Deep tunnelling of CF₃ in 1,1,1-trichloro-2,2,2-trifluoroethane

The CF₃ group of 1,1,1-trichloro-2,2,2-trifluoroethane (SMILES FC(F)(F)C(Cl)(Cl)Cl) turns about its C–C bond. In cm⁻¹, on 2π-periodic functions,

H = −0.246 d²/dφ² + V, V = 3071(1 − cos 3φ)/2 + 73(1 − cos 6φ)/2.

V was fitted to MP2/def2-TZVP energies along a relaxed scan, and F = 0.246 comes from the reduced moment of inertia; the rounded numbers define H.

The ground state, of energy E₀, has period 2π/3. The lowest level whose state gains a phase exp(2πi/3) over that angle lies higher by δ. Bound δ without subtracting two energies. All claims are about this model, not about experiment.

Bounds on E₀, δ and the integrals M and R are rounded outwards (lower ones down, upper ones up), but the tabulated q± and ψ± to the nearest. Ratios, percentages and bounds on δ come from the printed numbers.

Put θ = 3φ, let ψ be the ground state, and write M = ∫ψ² dθ and R = ∫ψ⁻² dθ over one period. Write the other state as fψ, with f(θ + 2π) = exp(2πi/3)f(θ). Then δ = min 2.214∫ψ²|f′|²/∫ψ²|f|². Over any period f changes by √3|f|, so by Cauchy–Schwarz 3|f|² ≤ R∫ψ²|f′|², and δ ≥ 6.642/(MR). Since 4·73 < 3071, V rises all the way from θ = 0 to π, and ψ falls. Now try f = 1 + (exp(2πi/3) − 1)t, with t(θ) = R⁻¹∫₀^θ ψ⁻². It has |f|² = 1 − 3t(1 − t), and ψ²t ≤ θ/R up to π, so ∫ψ²|f|² ≥ M − 3π²/R and δ ≤ 6.642/(MR − 3π²).

A rough E₀ is enough. With c = cos θ, exp(19.35c) has local energy 779.5286 − 1492.659c + 755.9714c² ≥ 42.71, which is Barta's lower bound. The state cos^76(θ/2) has ⟨c⟩ = 76/77 and energy 2.214·76²/604 + 3071/154 + 73·153/(77·78) ≈ 21.172 + 19.942 + 1.860. So 42.71 ≤ E₀ ≤ 42.98.

Start at the barrier top with ψ = 1, ψ′ = 0, and follow ψ″ = qψ, q = (V − E₀)/2.214, into the well. By Sturm's comparison a larger q makes ψ larger. On 6 steps of 30°, use q₊ = (max V − 42.71)/2.214 or q₋ = (min V − 42.98)/2.214, with values of ψ± at each step's end:

θ | V | q₋ | q₊ | ψ₋ | ψ₊
180° to 150° | 3071.0 to 2883.5 | 1283 | 1368 | 6.98×10⁷ | 1.29×10⁸
150° to 120° | 2883.5 to 2358.0 | 1046 | 1283 | 1.66×10¹⁵ | 1.83×10¹⁶
120° to 90° | 2358.0 to 1608.5 | 707.1 | 1046 | 2.05×10²¹ | 4.34×10²³
90° to 60° | 1608.5 to 822.5 | 352.1 | 707.2 | 4.58×10²⁵ | 5.36×10²⁹
60° to 30° | 822.5 to 224.0 | 81.75 | 352.2 | 8.00×10²⁷ | 1.20×10³⁴
30° to 0° | 224.0 to 0.0 | −19.41 | 81.87 | held | 2.11×10³⁶

The first entries are cosh(35.82π/6) and cosh(36.98π/6). ψ₋ is held constant from the step on which it would turn down, since the true ψ keeps rising. Integrating exactly, M ≤ 2∫ψ₊² ≤ 4.91×10⁷¹ and R ≤ 2∫ψ₋⁻² ≤ 0.0559, which already proves δ ≥ 2.41×10⁻⁷⁰ cm⁻¹. The table refines the steps, and its starred rows use 42.9693 ≤ E₀ ≤ 42.9696, from 35 plane waves and a Schur complement.

steps | M | R | δ | upper/lower | time
6 | [7.41×10⁵⁵, 4.91×10⁷¹] | [0.0540, 0.0559] | [2.41×10⁻⁷⁰, 1.66×10⁻⁵⁴] | 6.9×10¹⁵ | 1 ms
20 | [9.47×10⁶¹, 5.07×10⁶⁶] | [0.05407, 0.05424] | [2.41×10⁻⁶⁵, 1.30×10⁻⁶⁰] | 54000 | 3 ms
100 | [7.93×10⁶³, 7.08×10⁶⁴] | [0.0540787, 0.0540887] | [1.73×10⁻⁶³, 1.55×10⁻⁶²] | 9.0 | 8 ms
500 | [1.89×10⁶⁴, 2.98×10⁶⁴] | [0.0540797, 0.0540833] | [4.12×10⁻⁶³, 6.50×10⁻⁶³] | 1.58 | 40 ms
2500 | [2.24×10⁶⁴, 2.51×10⁶⁴] | [0.0540800, 0.0540828] | [4.89×10⁻⁶³, 5.49×10⁻⁶³] | 1.12 | 200 ms
2500* | [2.25×10⁶⁴, 2.46×10⁶⁴] | [0.05408241, 0.05408263] | [4.99×10⁻⁶³, 5.46×10⁻⁶³] | 1.094 | 200 ms
20000* | [2.338×10⁶⁴, 2.364×10⁶⁴] | [0.054082502, 0.054082532] | [5.195×10⁻⁶³, 5.253×10⁻⁶³] | 1.011 | 1.5 s

At 2500 steps the rough E₀ accounts for 21% of ln(upper/lower). In the end E₀ is known to 0.0003 cm⁻¹ and δ to 5.8×10⁻⁶⁵, or 1.1% of itself; subtraction would need both levels to 67 digits (uncertified, it gives 5.2241×10⁻⁶³). Half a tunnelling period of the CF₃ group in 1,1,1-trichloro-2,2,2-trifluoroethane is about 3.2×10⁵¹ s. Mathieu's deep-well formula 13.284·√(2/π)·s^(3/4)·exp(−4√s), with s = 3071/2.214 ≈ 1387.08 and the term 73(1 − cos 6φ)/2 ignored, gives 4.82×10⁻⁶², or 9.28 times the lower bound.

Gaps and ratios use the printed bounds unless stated. Intermediate decimals and uncertified values are each rounded from full precision. The final bounds are the row with 20000 steps, and the worked staircase is the first row.